Free energy of the Ising ferromagnet on the NiAs net

The infinite NiAs net has sites A, B, C and D in each cell (x,y,z). The bonds are A–B, A–B(1,0,0), A–B(0,1,0), A–D(0,0,−1), A–D(1,0,−1), A–D(0,1,−1), B–C, B–C(1,0,0), B–C(0,1,0), C–D, C–D(−1,0,0), C–D(0,−1,0) and their translates, where a bare letter means cell 0. Each site has a spin + or −, and δᵢⱼ is 1 for equal spins and 0 otherwise. The Boltzmann weight has a factor (3/2)^δᵢⱼ for each bond. Up to a shift of the energy's zero, that is H = −ΣJσᵢσⱼ with βJ = 0.203. Z sums these weights on a box of N sites with free boundaries. Bound p = lim (ln Z)/N, which is −βf per site.

Bounds are rounded outwards (lower ones down, upper ones up), and the gaps between them come from the printed numbers.

Give the states +, − independent probabilities (1/6, 5/6) on every site. By Gibbs–Bogoliubov, p is at least any state's entropy plus its mean log weight, here 0.45056 + (13/6) ln(3/2), so p ≥ 1.3290.

Order the sites by z, then y, then x, then letter, and write the weight as a product of one factor W per site, which depends on that site and on a few earlier ones, its shield. Summing over the last site turns its W into a number R(shield), and so on backwards, so each site multiplies Z by between min R and max R. Moving a positive factor from some sites in one W to their translates in another leaves p unchanged, and can make R more even. Each site is numbered 0, and its shield 1, 2, … is the first k of its list, but always includes those before the semicolon, with which it interacts.
A: D(0,1,−1), D(1,0,−1), D(0,0,−1); A(−1,0,0), A(1,−1,0), A(0,−1,0), D(1,−1,0), D(1,1,−1), B(1,−1,0), D(−1,0,0)
B: A, A(−1,0,0), A(0,−1,0); D(−1,0,0), D(1,−1,0), D(0,−1,0), B(−1,0,0), B(1,−1,0), B(0,−1,0), A(1,−1,0)
C: B, D(−1,0,0), B(−1,0,0), D(0,−1,0), B(0,−1,0); D(1,−1,0), B(1,−1,0), A, A(−1,0,0), A(1,−1,0)
D: C; D(1,−1,0), B, D(−1,0,0), D(0,−1,0), B(1,−1,0), A, A(−1,0,0), A(1,−1,0), D(2,−1,0)
Shield states are listed up to reversing all spins.

With nothing moved, only the sites that interact with site 0 matter.
A: W = (3/2)^(δ₀₁ + δ₀₂ + δ₀₃), so R(+++) = 27/8 + 1 = 35/8, R(++−) = R(+−+) = R(+−−) = 9/4 + 3/2 = 15/4.
B: W = (3/2)^(δ₀₁ + δ₀₂ + δ₀₃), so R(+++) = 27/8 + 1 = 35/8, R(++−) = R(+−+) = R(+−−) = 9/4 + 3/2 = 15/4.
C: W = (3/2)^(δ₀₁ + δ₀₂ + δ₀₃ + δ₀₄ + δ₀₅), so R(+++++) = 243/32 + 1 = 275/32, R(++++−) = R(+++−+) = R(++−++) = R(+−+++) = R(+−−−−) = 81/16 + 3/2 = 105/16, and otherwise R = 45/8.
D: W = (3/2)^δ₀₁, and R = 3/2 + 1 = 5/2 always.
Hence 15/4 × 15/4 × 45/8 × 5/2 ≤ e^(4p) ≤ 35/8 × 35/8 × 275/32 × 5/2, and 1.321 ≤ p ≤ 1.505.

At k = 3, move factors from 2,3 of C to 0,3 of D; 2,4 of C to 0,2 of D and 4,5 of C to 0,3 of D.
A: W = (3/2)^(δ₀₁ + δ₀₂ + δ₀₃), so R(+++) = 27/8 + 1 = 35/8, R(++−) = R(+−+) = R(+−−) = 9/4 + 3/2 = 15/4.
B: W = (3/2)^(δ₀₁ + δ₀₂ + δ₀₃), so R(+++) = 27/8 + 1 = 35/8, R(++−) = R(+−+) = R(+−−) = 9/4 + 3/2 = 15/4.
C: W = (3/2)^(δ₀₁ + δ₀₂ + δ₀₃ + δ₀₄ + δ₀₅) · (6/7)^(δ₂₃ + δ₂₄ + δ₄₅), so R(+++++) = 4.782 + 0.630 = 5.412, R(+++−+) = R(++−−+) = R(+−+++) = R(+−++−) = 4.339 + 1.286 = 5.625, R(+++−−) = R(+−+−−) = R(+−−++) = R(+−−−+) = R(+−−−−) = 2.480 + 1.653 = 4.133, and otherwise R = 4.821.
D: W = (3/2)^δ₀₁ · (7/6)^(δ₀₂ + 2δ₀₃), so R(+++) = 343/144 + 1 = 487/144, R(++−) = 7/4 + 49/36 = 28/9, R(+−+) = 49/24 + 7/6 = 77/24, R(+−−) = 3/2 + 343/216 = 667/216.
Hence, rounding outwards, 15/4 × 15/4 × 4.132 × 667/216 ≤ e^(4p) ≤ 35/8 × 35/8 × 5.625 × 487/144, and 1.297 ≤ p ≤ 1.475.

Next, arbitrary moved factors are optimized for each side separately, the lower one by a local search. The upper bound is then the Markov entropy decomposition, which replaces the entropy per site by that of a site given its shield. Gaps are relative to Δ = p − 1.3013, the gain over uniformly random states, which is 0.0712 at the midpoint of the best bounds.
k | shield states | p ≥ | p ≤ | gap/Δ | time
1 | 25 | 1.337 | 1.505 | 236% | 0.2 s
2 | 26 | 1.339 | 1.468 | 181% | 0.2 s
3 | 28 | 1.340 | 1.452 | 157% | 0.2 s
4 | 40 | 1.343 | 1.436 | 131% | 0.2 s
6 | 128 | 1.350 | 1.414 | 90% | 0.4 s
8 | 512 | 1.354 | 1.398 | 62% | 2 s
10 | 2,048 | 1.357 | 1.388 | 44% | 16 s

The Bethe approximation, 1.3626, is not excluded by the bounds. At k = 8, the upper bound is 1.505 with nothing moved, no better with one-site factors, 1.399 with pairs, no better with triples and 1.398 with four-site factors, as with all factors.

The local distribution that attains the k = 10 upper bound has, uncertified, ⟨δᵢⱼ⟩ = 0.682, against 0.722 in the product state. With the weight (3/2)^(δᵢⱼ) changed to w^(δᵢⱼ), w = 6/5 gives p ≤ 0.981 and w = 15/8 gives p ≤ 1.923. As p is convex in ln w, with slope 3⟨δᵢⱼ⟩, chords to p ≥ 1.357 prove 0.56 ≤ ⟨δᵢⱼ⟩ ≤ 0.85, averaged over bonds.